Completing the square for He₄H⁸⁺ as a piece of the face-centred cubic lattice

Nuclei 1–5, of charges 1, 2, 2, 2, 2, are fixed at (0,0,0), (0,1,1), (1,0,1), (1,2,1) and (2,1,1), in units of 1/√2. An electron in ℝ³, at distances r₁, …, r₅ from them, has H = −½Δ − 1/r₁ − 2/r₂ − 2/r₃ − 2/r₄ − 2/r₅ in atomic units. We bound its ground energy E from below by an inequality that holds point by point.

Bounds are rounded outwards (lower ones down, upper ones up). Gaps, and the percentages of them closed, come from the printed numbers.

For any real vector field F, ‖∇ψ + Fψ‖² ≥ 0 shows that E is at least the infimum of W = V + ½div F − ½|F|², V being H's potential. With unit vectors uᵢ pointing away from the nuclei, div uᵢ = 2/rᵢ. So F = u₁ + 2u₂ + 2u₃ + 2u₄ + 2u₅ cancels V exactly, but reaches |F| = 9 far away and proves only E ≥ −40.5.

The point group Cs makes the sites within {2,3} and {4,5} equivalent. The distances are
site | to 1 | to 2 | to 3 | to 4 | to 5
1 | 0 | 1 | 1 | 1.73 | 1.73
2 | 1 | 0 | 1 | 1 | 1.41
4 | 1.73 | 1 | 1.41 | 0 | 1

Keep those cusps but let F = Σ fᵢuᵢ weaken with tᵢ = rᵢ/(rᵢ + 1). Then V + ½div F = Σ [(fᵢ − Zᵢ)/rᵢ + ½uᵢ·∇fᵢ], Zᵢ being the charges. Tuning the coefficients, and then searching among round ones nearby, gives
f₁ = 1 − 0.4t₁ − 3.2t₁² + 0.9t₁(t₂+t₃) − 0.2t₁(t₄+t₅),
f₂ = 2 − 5.1t₂ − 4.7t₂² + 2.8t₂t₁ + 3.2t₂t₃ + 3.8t₂t₄ + 0.7t₂t₅,
f₄ = 2 − 2.6t₄ − 4.2t₄² − t₄t₁ + 2.8t₄t₂ + 0.2t₄t₃ + 2.8t₄t₅,
and the others by symmetry. Far away every t is 1, so Σ fᵢ = (−1.2) + 2×2.7 + 2×0 = 4.2 and W = −8.82. At some nearer points, in floating point, with W from the two rounded columns before it:
point | all tᵢ | all fᵢ | V + ½div F | ½F² | W
centroid | 0.49 0.38 0.38 0.47 0.47 | 0.26 1.18 1.18 0.78 0.78 | −9.336 | 0.228 | −9.564
midway 1–2 | 0.33 0.33 0.46 0.57 0.60 | 0.67 1.45 0.79 0.51 0.50 | −7.247 | 1.885 | −9.132
midway 2–3 | 0.46 0.33 0.33 0.53 0.53 | 0.31 1.36 1.36 0.52 0.52 | −8.926 | 0.316 | −9.242
midway 4–5 | 0.62 0.53 0.53 0.33 0.33 | 0.01 0.60 0.60 1.30 1.30 | −8.362 | 0.598 | −8.960
midway 2–4 | 0.57 0.33 0.53 0.33 0.53 | 0.08 1.42 0.59 1.32 0.46 | −8.416 | 0.493 | −8.909
At a nucleus W stays finite, but can depend on the direction of approach: −7.95 ± 1.73 at 1, −9.12 ± 0.41 at 2 and −9.32 ± 0.37 at 4. The lowest value that a search finds is −9.922, at the distances 1.1, 0.92, 0.92, 0.84, 0.83 from the nuclei. Points prove nothing between them, so interval arithmetic covers space, up to symmetry, with about 100000 boxes, and proves W ≥ −9.93 in all of them and beyond. Hence E ≥ −9.93.

W is concave in the coefficients, so tuning them is a convex problem. The proved floors below come from unrounded coefficients, tuned with a penalty on their size and a margin far away to spare boxes; the last column is the optimum without those, on sample points and uncertified. If ten million boxes give no proof, the penalty is raised, and the table counts only the last try. Gaps are measured from the top of −9.432 ≤ E ≤ −9.413, which 11 Sturmian shells give in 1.4 s.
terms in fᵢ | coefficients | E ≥ | gap/(−E) | boxes | time | optimum
tᵢ | 3 | −15 | 59% | 3000 | 0.7 s | −14.8
up to tᵢ² | 6 | −14.3 | 52% | 5000 | 0.2 s | −14.0
up to tᵢ⁴ | 12 | −10.8 | 15% | 50000 | 0.4 s | −10.7
up to tᵢ², tᵢtⱼ | 16 | −9.82 | 4.3% | 300000 | 1.4 s | −9.79
up to tᵢ³, tᵢtⱼ | 19 | −9.66 | 2.6% | 1000000 | 4.6 s | −9.65
up to tᵢ⁴, tᵢtⱼ, tᵢ²tⱼ, tᵢtⱼ² | 42 | −9.495 | 0.87% | 6000000 | 20 s | −9.487

From the optimum −14.0, two more powers of tᵢ close 72% of the gap, and the products tᵢtⱼ instead close 92%. Leaving out one product and its symmetric partners lowers the optimum −9.79 to −10.03 for t₂t₄ (1 apart), −9.89 for t₁t₂ (1 apart), −9.88 for t₂t₃ (1 apart) and −9.88 for t₄t₅ (1 apart), but widens the fourth row's optimal gap by under a fifth for t₁t₄ (1.73 apart) or t₂t₅ (1.41 apart).